A ground-state mean from energy bounds: the transverse-field Ising model on the complete bipartite graph of 2 + 3 sites

Each site has a spin ½ with Pauli matrices X, Y, Z, and a string is a product of these. Enclose ⟨O⟩ in any ground state, for
  (a) H = −3Z₁Z₃ − 3Z₁Z₄ − 3Z₁Z₅ − 3Z₂Z₃ − 3Z₂Z₄ − 3Z₂Z₅ − X₁ − X₂ − 3X₃ − 3X₄ − 3X₅
    O = X₁ + X₂ + X₃ + X₄ + X₅
  (b) H = 3Z₁Z₃ + 3Z₁Z₄ + 3Z₁Z₅ + 3Z₂Z₃ + 3Z₂Z₄ + 3Z₂Z₅ − X₁ − X₂ − X₃ − X₄ − X₅
    O = −Z₁Z₄
  (c) H = 2Z₁Z₃ + 2Z₁Z₄ + 2Z₁Z₅ + 2Z₂Z₃ + 2Z₂Z₄ + 2Z₂Z₅ − X₁ − X₂ − 2X₃ − 2X₄ − 2X₅
    O = X₁ + X₂ + X₃ + X₄ + X₅

Bounds are rounded outwards (lower ones down, upper ones up). Percentages come from the rounded numbers as printed.

(a) For an upper bound, take these blocks side by side (unnormalized, with Z = 1 on ↑):
  |↓↑⟩ + 4|↓↓⟩ on sites 1 and 3, with ⟨X₁⟩ = 0, ⟨Z₁⟩ = −1, ⟨X₃⟩ = 8/17, ⟨Z₃⟩ = −15/17, ⟨Z₁Z₃⟩ = 15/17
  |↓↑⟩ + 4|↓↓⟩ on sites 2 and 4, with ⟨X₂⟩ = 0, ⟨Z₂⟩ = −1, ⟨X₄⟩ = 8/17, ⟨Z₄⟩ = −15/17, ⟨Z₂Z₄⟩ = 15/17
  |↑⟩ + 4|↓⟩ on site 5, with ⟨X₅⟩ = 8/17, ⟨Z₅⟩ = −15/17
A term's mean is the product of its parts' means in the blocks. This gives ⟨H⟩ = −3·(15/17) − 3·(−1)·(−15/17) − 3·(−1)·(−15/17) − 3·(−1)·(−15/17) − 3·(15/17) − 3·(−1)·(−15/17) − 3·(8/17) − 3·(8/17) − 3·(8/17) = −342/17 ≤ −20.1176.

If K = H + λO has ⟨K⟩ ≥ L in every state, then in a ground state λ⟨O⟩ is at least L minus the trial energy.

For λ = 1, K = −3Z₁Z₃ − 3Z₁Z₄ − 3Z₁Z₅ − 3Z₂Z₃ − 3Z₂Z₄ − 3Z₂Z₅ − 2X₃ − 2X₄ − 2X₅. On any set of mutually anticommuting strings P, Σ⟨P⟩² ≤ 1, because the operator Σ⟨P⟩P has the mean Σ⟨P⟩² and squares to that same number. These inequalities can be added with weights. The weighted sets
  1 × {Z₁Z₃, X₃}
  1 × {Z₂Z₃, X₃}
  1 × {Z₁Z₄, X₄}
  1 × {Z₂Z₄, X₄}
  1 × {Z₁Z₅, X₅}
  1 × {Z₂Z₅, X₅}
add up to ⟨Z₁Z₃⟩² + ⟨Z₁Z₄⟩² + ⟨Z₁Z₅⟩² + ⟨Z₂Z₃⟩² + ⟨Z₂Z₄⟩² + ⟨Z₂Z₅⟩² + 2⟨X₃⟩² + 2⟨X₄⟩² + 2⟨X₅⟩² ≤ 6. By Cauchy–Schwarz, with each squared coupling divided by its coefficient in that sum,
  ⟨K⟩² ≤ 6·(9 + 9 + 9 + 9 + 9 + 9 + 4/2 + 4/2 + 4/2) = 360,
so ⟨O⟩ ≥ (−√360 + 20.1176) ≥ 1.143.

For λ = −2, K = −3Z₁Z₃ − 3Z₁Z₄ − 3Z₁Z₅ − 3Z₂Z₃ − 3Z₂Z₄ − 3Z₂Z₅ − 3X₁ − 3X₂ − 5X₃ − 5X₄ − 5X₅. The weighted sets
  2 × {Z₁Z₃, X₁}
  5 × {Z₁Z₃, X₃}
  2 × {Z₂Z₃, X₂}
  5 × {Z₂Z₃, X₃}
  7 × {Z₁Z₄, X₄}
  4 × {Z₂Z₄, X₂}
  3 × {Z₂Z₄, X₄}
  4 × {Z₁Z₅, X₁}
  3 × {Z₁Z₅, X₅}
  7 × {Z₂Z₅, X₅}
add up to 7⟨Z₁Z₃⟩² + 7⟨Z₁Z₄⟩² + 7⟨Z₁Z₅⟩² + 7⟨Z₂Z₃⟩² + 7⟨Z₂Z₄⟩² + 7⟨Z₂Z₅⟩² + 6⟨X₁⟩² + 6⟨X₂⟩² + 10⟨X₃⟩² + 10⟨X₄⟩² + 10⟨X₅⟩² ≤ 42. By Cauchy–Schwarz,
  ⟨K⟩² ≤ 42·(9/7 + 9/7 + 9/7 + 9/7 + 9/7 + 9/7 + 9/6 + 9/6 + 25/10 + 25/10 + 25/10) = 765,
so ⟨O⟩ ≤ (√765 − 20.1176)/2 ≤ 3.771.

Hence 1.143 ≤ ⟨O⟩ ≤ 3.771, which is 26% of [−5, 5]. Numerically (uncertified) ⟨O⟩ ≈ 1.708.

(b) For an upper bound, take these blocks side by side:
  |↑↓⟩ on sites 1 and 3, with ⟨X₁⟩ = ⟨X₃⟩ = 0, ⟨Z₁⟩ = 1, ⟨Z₃⟩ = ⟨Z₁Z₃⟩ = −1
  |↑↑↓⟩ + |↑↓↑⟩ + 7|↑↓↓⟩ on sites 2, 4 and 5, with ⟨X₂⟩ = 0, ⟨Z₂⟩ = 1, ⟨X₄⟩ = ⟨X₅⟩ = 14/51, ⟨Z₄⟩ = ⟨Z₅⟩ = ⟨Z₂Z₄⟩ = ⟨Z₂Z₅⟩ = −49/51
This gives ⟨H⟩ = 3·(−1) + 3·(−49/51) + 3·(−49/51) + 3·(−1) + 3·(−49/51) + 3·(−49/51) − 14/51 − 14/51 = −922/51 ≤ −18.0784.

For λ = 3, K = 3Z₁Z₃ + 3Z₁Z₅ + 3Z₂Z₃ + 3Z₂Z₄ + 3Z₂Z₅ − X₁ − X₂ − X₃ − X₄ − X₅. The weighted sets
  1 × {Z₁Z₃, X₃}
  1 × {Z₂Z₃, X₂}
  1 × {Z₂Z₄, X₄}
  1 × {Z₁Z₅, X₁}
  1 × {Z₂Z₅, X₅}
add up to ⟨Z₁Z₃⟩² + ⟨Z₁Z₅⟩² + ⟨Z₂Z₃⟩² + ⟨Z₂Z₄⟩² + ⟨Z₂Z₅⟩² + ⟨X₁⟩² + ⟨X₂⟩² + ⟨X₃⟩² + ⟨X₄⟩² + ⟨X₅⟩² ≤ 5. By Cauchy–Schwarz,
  ⟨K⟩² ≤ 5·(9 + 9 + 9 + 9 + 9 + 1 + 1 + 1 + 1 + 1) = 250,
so ⟨O⟩ ≥ (−√250 + 18.0784)/3 ≥ 0.755.

From above we keep the trivial ⟨O⟩ ≤ 1.

Hence 0.755 ≤ ⟨O⟩ ≤ 1.000, which is 12% of [−1, 1]. Numerically ⟨O⟩ ≈ 0.980.

(c) For an upper bound, take these blocks side by side:
  |↑⟩ + 7|↓⟩ on site 1, with ⟨X₁⟩ = 7/25, ⟨Z₁⟩ = −24/25
  |↑⟩ + 7|↓⟩ on site 2, with ⟨X₂⟩ = 7/25, ⟨Z₂⟩ = −24/25
  4|↑⟩ + |↓⟩ on site 3, with ⟨X₃⟩ = 8/17, ⟨Z₃⟩ = 15/17
  4|↑⟩ + |↓⟩ on site 4, with ⟨X₄⟩ = 8/17, ⟨Z₄⟩ = 15/17
  4|↑⟩ + |↓⟩ on site 5, with ⟨X₅⟩ = 8/17, ⟨Z₅⟩ = 15/17
This gives ⟨H⟩ = 2·(−24/25)·(15/17) + 2·(−24/25)·(15/17) + 2·(−24/25)·(15/17) + 2·(−24/25)·(15/17) + 2·(−24/25)·(15/17) + 2·(−24/25)·(15/17) − 7/25 − 7/25 − 2·(8/17) − 2·(8/17) − 2·(8/17) = −5758/425 ≤ −13.5482.

For λ = 1, K = 2Z₁Z₃ + 2Z₁Z₄ + 2Z₁Z₅ + 2Z₂Z₃ + 2Z₂Z₄ + 2Z₂Z₅ − X₃ − X₄ − X₅. The weighted sets
  1 × {Z₁Z₃, X₃}
  1 × {Z₂Z₃, X₃}
  1 × {Z₁Z₄, X₄}
  1 × {Z₂Z₄, X₄}
  1 × {Z₁Z₅, X₅}
  1 × {Z₂Z₅, X₅}
add up to ⟨Z₁Z₃⟩² + ⟨Z₁Z₄⟩² + ⟨Z₁Z₅⟩² + ⟨Z₂Z₃⟩² + ⟨Z₂Z₄⟩² + ⟨Z₂Z₅⟩² + 2⟨X₃⟩² + 2⟨X₄⟩² + 2⟨X₅⟩² ≤ 6. By Cauchy–Schwarz,
  ⟨K⟩² ≤ 6·(4 + 4 + 4 + 4 + 4 + 4 + 1/2 + 1/2 + 1/2) = 153,
so ⟨O⟩ ≥ (−√153 + 13.5482) ≥ 1.178.

For λ = −3/2, K = 2Z₁Z₃ + 2Z₁Z₄ + 2Z₁Z₅ + 2Z₂Z₃ + 2Z₂Z₄ + 2Z₂Z₅ − (5/2)X₁ − (5/2)X₂ − (7/2)X₃ − (7/2)X₄ − (7/2)X₅. The weighted sets
  1 × {Z₁Z₃, X₁}
  2 × {Z₁Z₃, X₃}
  1 × {Z₂Z₃, X₂}
  2 × {Z₂Z₃, X₃}
  3 × {Z₁Z₄, X₄}
  2 × {Z₂Z₄, X₂}
  1 × {Z₂Z₄, X₄}
  2 × {Z₁Z₅, X₁}
  1 × {Z₁Z₅, X₅}
  3 × {Z₂Z₅, X₅}
add up to 3⟨Z₁Z₃⟩² + 3⟨Z₁Z₄⟩² + 3⟨Z₁Z₅⟩² + 3⟨Z₂Z₃⟩² + 3⟨Z₂Z₄⟩² + 3⟨Z₂Z₅⟩² + 3⟨X₁⟩² + 3⟨X₂⟩² + 4⟨X₃⟩² + 4⟨X₄⟩² + 4⟨X₅⟩² ≤ 18. By Cauchy–Schwarz,
  ⟨K⟩² ≤ 18·(4/3 + 4/3 + 4/3 + 4/3 + 4/3 + 4/3 + (25/4)/3 + (25/4)/3 + (49/4)/4 + (49/4)/4 + (49/4)/4) = 3075/8,
so ⟨O⟩ ≤ (√(3075/8) − 13.5482)/(3/2) ≤ 4.039.

Hence 1.178 ≤ ⟨O⟩ ≤ 4.039, which is 29% of [−5, 5]. Numerically ⟨O⟩ ≈ 1.913.